The Lipkin–Meshkov–Glick model with 80 fermions: bounds from sums of squares

80 fermions occupy two 80-fold levels a distance 60 apart, in the multiplet of largest quasi-spin. They have the pair-scattering term −(S₊² + S₋²)/2 and an exchange term −2 (S_x² + S_y²). On the 81 states of S = 40, with [S_x, S_y] = iS_z,
H = −3 S_x² − S_y² + 60 S_z.
Bound the lowest eigenvalue E.

Bounds are rounded outwards (lower ones down, upper ones up). Gaps and percentages come from the printed numbers, unless stated otherwise.

A coherent state along the unit vector n has ⟨S_x²⟩ = 1580 n_x² + 20, so ⟨H⟩ = −4740 n_x² − 1580 n_y² + 2400 n_z − 80. At n = (√0.935991, 0, −0.253), E ≤ −5123.79. At the unrounded minimum the curvatures of ⟨H⟩/S are 158.0 and 221.8, so harmonic fluctuations would lower its −5123.797 by (√221.8 − √158.0)²/4, to −5125.146 (uncertified). With m the projection on the unrounded best n, the states m = 39 and 38 lie 190 and 375 above m = 40, and |⟨40|H|38⟩| ≈ 22.7. Mixing m ≥ 38 gives E ≤ −5125.167, m ≥ 36 gives E ≤ −5125.183 and m ≥ 32 gives E ≤ −5125.184.

Berezin–Lieb. H is an integral over coherent-state projectors, which resolve the identity, of a function found by S_x → 41 n_x and S_x² → 41·41.5 n_x² − 20.5. So E is at least that function's minimum on the sphere. The function is −5104.5 n_x² − 1701.5 n_y² + 2460 n_z + 82. Adding 5104.5 (n² − 1) and completing squares, E ≥ 82 − 5104.5 − 1230²/5104.5 ≥ −5318.89.

Real squares. Adding 3 times the Casimir S_x² + S_y² + S_z² = 1640 gives H + 4920 = 2 S_y² + 3 S_z² + 60 S_z. Completing each square, E ≥ −4920 − 30²/3 ≥ −5220.00. Equality would need the sharp values S_y = 0 and S_z = −10, against ΔS_x ΔS_y ≥ |⟨S_z⟩|/2 = 5.

Complex squares are positive too, and bring in the commutators:
A = 0.00002 S_x − 0.006 iS_y, A†A = 0.0000000004 S_x² + 0.000036 S_y² + 0.00000012 S_z,
B = 3.00002 S_z + 29.997, B†B = 9.0001200004 S_z² + 179.98319988 S_z + 899.820009.
With 3.00002 times the Casimir,
H + 4920.0328 = 0.00002 S_x² + 2.00002 S_y² + 3.00002 S_z² + 60 S_z = A†A/0.00002 + B†B/3.00002 + r S_y² − 29.997²/3.00002,
where r = 2.00002 − 0.006²/0.00002 ≈ 0.20 > 0. So E ≥ −4920.0328 − 29.997²/3.00002 ≥ −5219.98.

Diagonalization gives E ≤ −5125.18418, which is about 1.39 below the best coherent state's −5123.797. Gaps are shares of that 1.39. The ground state's unrounded moments give ⟨A†A/0.00002⟩ ≈ 43, ⟨B†B/3.00002⟩ ≈ 47 and ⟨r S_y²⟩ ≈ 4.8. The harmonic estimate is too high by 2.7%. The best sums of squares of polynomials of degree d in the spin give these bounds, beside the (uncertified) moments of their dual solutions. Each row has its own certificate, which isn't printed, so d = 1 can beat the rounded squares above.
d | operators | E ≥ | gap | ⟨S_x²⟩ | ⟨S_y²⟩ | ⟨S_z²⟩ | ⟨S_z⟩ | time
1 | 4 | −5219.96754 | 6819% | 1540.01 | 0.02 | 99.98 | −10.00 | 20 ms
2 | 9 | −5125.19821 | 1.0% | 1498.35 | 23.82 | 117.83 | −10.11 | 40 ms
3 | 16 | −5125.18419 | 0.00072% | 1498.35 | 23.75 | 117.90 | −10.11 | 0.1 s
exact | – | −5125.18419 | – | 1498.35 | 23.75 | 117.90 | −10.11 | –

For other spins, with the linear terms multiplied by S/40, the energy, that scale and each method's gap are below. The row S = 40 uses the figures above, and the others unrounded ones.
S | E ≤ | scale | Berezin–Lieb | real squares | d = 1 | d = 2
10 | −325.08 | 0.351 | 14341% | 6740% | 6732% | 4.1%
20 | −1287.61 | 0.696 | 14099% | 6807% | 6802% | 2.0%
40 | −5125.18 | 1.39 | 13936% | 6821% | 6819% | 1.0%
80 | −20450.31 | 2.77 | 13901% | 6852% | 6851% | 0.51%